A sum of squares for six Pauli strings on two qubits

Each site has a spin ½ with Pauli matrices X, Y, Z, and a string is a product of these. Enclose the lowest eigenvalue E₀ of
  (a) H = 3Y₁ + 2X₁X₂ − 3Y₁X₂ − X₁Z₂ + Y₁Z₂ − 3Z₁Y₂
  (b) H = Y₁ − 2X₁X₂ + 2Y₁X₂ − X₁Z₂ − 2Y₁Z₂ − Z₁Y₂
  (c) H = Y₁ − 4X₁X₂ − 2Y₁X₂ + X₁Z₂ + 2Y₁Z₂ + 3Z₁Y₂

Bounds are rounded outwards (lower ones down, upper ones up). Unless stated otherwise, percentages come from the rounded numbers as printed.

(a) Giving each term its own lowest eigenvalue, E₀ ≥ −13. The aim is to write the energy as a constant plus squares A†A, whose means cannot be negative. In A†A, two strings with real coefficients leave a cross term only if they commute, and a relative factor i reverses that. Take
  A₁ = 5 + Y₁ + 6X₁X₂ − 3X₁Z₂ − Z₁Y₂ − 7iZ₁
    A₁†A₁ = 121 + 10Y₁ + 60X₁X₂ − 30X₁Z₂ − 10Z₁Y₂ + 14X₁ + 30Y₁Z₂ − 90Y₁X₂
  A₂ = 6X₁Z₂ + Y₁Z₂ − 6X₂ + 8iZ₁Z₂
    A₂†A₂ = 137 + 96Y₁ − 16X₁ − 96Z₁Y₂
Let W = 6A₁†A₁ + 5A₂†A₂, and compare it with the energy term by term:
operator | coefficient in W | in 180H
Y₁ | 6·10 + 5·96 = 540 | 540
X₁X₂ | 6·60 = 360 | 360
Y₁X₂ | 6·(−90) = −540 | −540
X₁Z₂ | 6·(−30) = −180 | −180
Y₁Z₂ | 6·30 = 180 | 180
Z₁Y₂ | 6·(−10) + 5·(−96) = −540 | −540
X₁ | 6·14 + 5·(−16) = 4 | 0
1 | 6·121 + 5·137 = 1411 | 0
So 180H = W − 1411 − 4X₁. As ⟨W⟩ ≥ 0 and no string's mean exceeds 1 in size, E₀ ≥ (−1411 − 4)/180 = −283/36 ≥ −7.8612.

For an upper bound, take the state (unnormalized, with Z = 1 on ↑):
  7|↑↑⟩ + (−3 + 4i)|↑↓⟩ + (−1 − 7i)|↓↑⟩ + (−3 + 3i)|↓↓⟩ on sites 1 and 2, with ⟨Y₁⟩ = ⟨X₁X₂⟩ = −46/71, ⟨X₁Z₂⟩ = −28/71, ⟨Y₁X₂⟩ = 46/71, ⟨Y₁Z₂⟩ = −52/71, ⟨Z₁Y₂⟩ = 52/71
This gives ⟨H⟩ = 3·(−46/71) + 2·(−46/71) − 3·(46/71) + 28/71 − 52/71 − 3·(52/71) = −548/71 ≤ −7.7183.

Hence −7.8612 ≤ E₀ ≤ −7.7183, a gap of 1.9% of the trial energy's depth below the spectrum's mean (at 0). Numerically (uncertified) E₀ ≈ −7.7332, so the lower bound has 90% of the slack. Of the unrounded lower bound's slack in the ground state, in shares rounded to add up, the squares in turn hold 66%, 20%, and the leftover terms 14%.

(b) Term by term, E₀ ≥ −9. Take
  A₁ = 3 − 5X₁Z₂ + 4iY₂ − 2iZ₁Z₂
    A₁†A₁ = 54 − 30X₁Z₂ − 40X₁X₂ + 20Y₁
  A₂ = 5Y₂ + iX₁X₂ − 4iY₁X₂ − 4iY₁Z₂
    A₂†A₂ = 58 + 10X₁Z₂ − 40Y₁Z₂ + 40Y₁X₂ − 8Z₁Y₂
Let W = A₁†A₁ + A₂†A₂:
operator | in W | in 20H
Y₁ | 20 | 20
X₁X₂ | −40 | −40
Y₁X₂ | 40 | 40
X₁Z₂ | −30 + 10 = −20 | −20
Y₁Z₂ | −40 | −40
Z₁Y₂ | −8 | −20
1 | 54 + 58 = 112 | 0
So 20H = W − 112 − 12Z₁Y₂. Thus E₀ ≥ (−112 − 12)/20 = −31/5 = −6.2.

For an upper bound, take the state:
  (4 + 3i)|↑↑⟩ + (−3 + 6i)|↑↓⟩ + (1 + 5i)|↓↑⟩ + 7|↓↓⟩ on sites 1 and 2, with ⟨Y₁⟩ = −10/29, ⟨X₁X₂⟩ = 22/29, ⟨X₁Z₂⟩ = 16/29, ⟨Y₁X₂⟩ = −84/145, ⟨Y₁Z₂⟩ = 118/145, ⟨Z₁Y₂⟩ = 136/145
This gives ⟨H⟩ = −10/29 − 2·(22/29) + 2·(−84/145) − 16/29 − 2·(118/145) − 136/145 = −178/29 ≤ −6.1379.

Hence −6.2 ≤ E₀ ≤ −6.1379, a gap of 1.0% of the trial energy's depth below the spectrum's mean (at 0). Numerically E₀ ≈ −6.1545, so the lower bound has 73% of the slack. The squares hold 33%, 5%, and the leftover terms 62%.

(c) Term by term, E₀ ≥ −13. Take
  A₁ = 2X₁X₂ − 6Y₁X₂ + Y₁Z₂ − 2X₁ − 10iZ₁ − 4iY₂
    A₁†A₁ = 161 + 84Z₁Y₂ − 8X₂ − 48Y₁X₂ + 36X₁Z₂ − 120X₁X₂ − 48Y₁Z₂ + 40Y₁
  A₂ = 10Y₁ + 10Z₂ + iY₂ − 3iY₁Y₂
    A₂†A₂ = 210 + 200Y₁Z₂ + 20X₂ − 60Y₁X₂ − 6Y₁
Let W = 5A₁†A₁ + 2A₂†A₂:
operator | in W | in 180H
Y₁ | 5·40 + 2·(−6) = 188 | 180
X₁X₂ | 5·(−120) = −600 | −720
Y₁X₂ | 5·(−48) + 2·(−60) = −360 | −360
X₁Z₂ | 5·36 = 180 | 180
Y₁Z₂ | 5·(−48) + 2·200 = 160 | 360
Z₁Y₂ | 5·84 = 420 | 540
X₂ | 5·(−8) + 2·20 = 0 | 0
1 | 5·161 + 2·210 = 1225 | 0
So 180H = W − 1225 − 8Y₁ − 120X₁X₂ + 200Y₁Z₂ + 120Z₁Y₂. Thus E₀ ≥ (−1225 − 8 − 120 − 200 − 120)/180 = −1673/180 ≥ −9.2945.

For an upper bound, take the state:
  7|↑↑⟩ − 6i|↑↓⟩ + (1 − 7i)|↓↑⟩ + (6 + i)|↓↓⟩ on sites 1 and 2, with ⟨Y₁⟩ = −13/86, ⟨X₁X₂⟩ = 42/43, ⟨X₁Z₂⟩ = ⟨Y₁X₂⟩ = 13/86, ⟨Y₁Z₂⟩ = ⟨Z₁Y₂⟩ = −85/86
This gives ⟨H⟩ = −13/86 − 4·(42/43) − 2·(13/86) + 13/86 + 2·(−85/86) + 3·(−85/86) = −787/86 ≤ −9.1511.

Hence −9.2945 ≤ E₀ ≤ −9.1511, a gap of 1.6% of the trial energy's depth below the spectrum's mean (at 0). Numerically E₀ ≈ −9.1620, so the lower bound has 92% of the slack. The squares hold 8%, 20%, and the leftover terms 72%.